The magnetization curve of the spin-(½, 1) XX chain with single-ion anisotropy

Each cell n ∈ ℤ has spins aₙ and bₙ of lengths ½ and 1 (ħ = 1), and

H = H₀ − h Sᶻ_total, with H₀ = Σₙ [aˣₙbˣₙ + aʸₙbʸₙ + bˣₙaˣₙ₊₁ + bʸₙaʸₙ₊₁ + 2 (bᶻₙ)²].

Bound M, the ground state's Sᶻ per cell, for h ≥ 0.

Bounds on energies, M and h are rounded outwards (lower ones down, upper ones up). Widths come from the printed bounds.

Let e(h) be the ground-state energy per cell. At h = 1.75, the translates of

K = 0.6 (aˣ₂bˣ₂ + aʸ₂bʸ₂) + 0.4 (aˣ₃bˣ₃ + aʸ₃bʸ₃) + 0.4 (bˣ₁aˣ₂ + bʸ₁aʸ₂) + 0.6 (bˣ₂aˣ₃ + bʸ₂aʸ₃) + 0.25 (bᶻ₁)² + 1.5 (bᶻ₂)² + 0.25 (bᶻ₃)² − 0.875 aᶻ₂ − 0.875 aᶻ₃ − 0.3 bᶻ₁ − 1.15 bᶻ₂ − 0.3 bᶻ₃

add up to H. The lowest sectors of K begin at −0.850 for total Sᶻ = 0 (26 states), −1.2886 for 1 (22), −1.2890 for 2 (13) and −1.238 for 3 (5). So e(1.75) ≥ −1.2890.

Below, L ≤ e comes in the same way from clusters of up to nine spins, with optimized weights. These are separate certificates, which are not printed, and L(1.75) = −1.2824 improves on the bound from K. A matrix-product state with ⟨H₀⟩ ≤ ε and magnetization m (both rounded safely) gives e ≤ U = ε − hm, rounded up. Reversing all spins shows that M ≥ 0 for h > 0. A ground state at h is a trial state at h′, so (h′ − h)M ≤ U(h) − L(h′), and the best h′ on each side gives the last column. A cluster certificate proves M = 1.5 for h > 2.733.

h | ε | m | U | L | proved M
0 | −0.585 | 0 | −0.585 | −0.598 | within ±0.14
0.25 | −0.5655 | 0.1545 | −0.6041 | −0.618 | 0.02 to 0.29
0.5 | −0.4935 | 0.3425 | −0.6647 | −0.6748 | 0.18 to 0.48
0.75 | −0.4057 | 0.5 | −0.7807 | −0.7837 | 0.423 to 0.502
1 | −0.4057 | 0.5 | −0.9057 | −0.9074 | 0.488 to 0.502
1.25 | −0.40577 | 0.5 | −1.03077 | −1.03158 | 0.4941 to 0.5033
1.5 | −0.40577 | 0.5 | −1.15577 | −1.15662 | 0.4967 to 0.5066
1.75 | −0.4057 | 0.5 | −1.2807 | −1.2824 | 0.498 to 0.517
2 | −0.4057 | 0.5 | −1.4057 | −1.4099 | 0.49 to 0.73
2.25 | 0.2894 | 0.8302 | −1.5785 | −1.5866 | 0.67 to 0.98
2.5 | 0.8533 | 1.0674 | −1.8152 | −1.8227 | 0.91 to 1.24
2.75 | 2 | 1.5 | −2.125 | −2.125 | 1.5

The trial energy −0.40577 − 0.5h exceeds L(0.75) by at most 0.00293 and L(2) by at most 0.00413, so 0.5 − 0.00293/(h − 0.75) ≤ M ≤ 0.5 + 0.00413/(2 − h) in between. For 1.0625 ≤ h ≤ 1.6875, this keeps M within 0.490 to 0.514, where 1/2 is 1/3 of saturation. The trial state at h = 1.25 has, averaged over n, ⟨aᶻₙ⟩ = 0.365, ⟨bᶻₙ⟩ = 0.135, ⟨aˣₙbˣₙ + aʸₙbʸₙ⟩ = −0.345, ⟨bˣₙaˣₙ₊₁ + bʸₙaʸₙ₊₁⟩ = −0.345 and ⟨(bᶻₙ)²⟩ = 0.142.

At h = 1.5, the rows 1 and 1.75 give (−0.9074 + 1.15577)/0.5 ≤ M ≤ (−1.15577 + 1.2824)/0.25. That interval depends on the cluster (a run of sites in the order a₁, b₁, a₂, …) as follows. The row b₁…b₃ beats the −1.2890 of K on the same cluster, because K has simple weights in place of the optimal ones.

best of up to three clusters of each length, by the sum of both L | L(1) | L(1.75) | M(1.5) | width, as a part of saturation | time
b₁a₂b₂ | −1.042 | −1.343 | 0.22 to 0.75 | 35% | 0.04 s
a₁…b₂ | −0.942 | −1.317 | 0.42 to 0.65 | 15% | 0.07 s
b₁…b₃ | −0.922 | −1.2885 | 0.467 to 0.531 | 4.3% | 0.1 s
a₁…b₃ | −0.9141 | −1.2884 | 0.483 to 0.531 | 3.2% | 0.2 s
b₁…b₄ | −0.9101 | −1.2838 | 0.491 to 0.513 | 1.5% | 0.5 s
a₁…b₄ | −0.9087 | −1.2838 | 0.494 to 0.513 | 1.3% | 2 s
first table (up to 9 spins) | −0.9074 | −1.2824 | 0.4967 to 0.5066 | 0.66% | 3 s

The rounded table can't prove an exactly flat plateau, but it limits how wide one can be. A state of magnetization M has ⟨H₀⟩ ≥ L + hM for every row of the first table. To be a ground state it must lie at or below every trial energy, which is possible only between the fields listed here for chosen values of M.

M | ⟨H₀⟩ ≥ | lowest h | highest h
0 | −0.598 | 0 | (−0.5655 + 0.598)/0.1545 ≤ 0.22
1/2 | −0.40658 | (−0.40658 + 0.4935)/(0.5 − 0.3425) ≥ 0.55 | (0.2894 + 0.40658)/(0.8302 − 0.5) ≤ 2.11
1 | 0.6773 | (0.6773 − 0.2894)/(1 − 0.8302) ≥ 2.28 | (0.8533 − 0.6773)/(1.0674 − 1) ≤ 2.62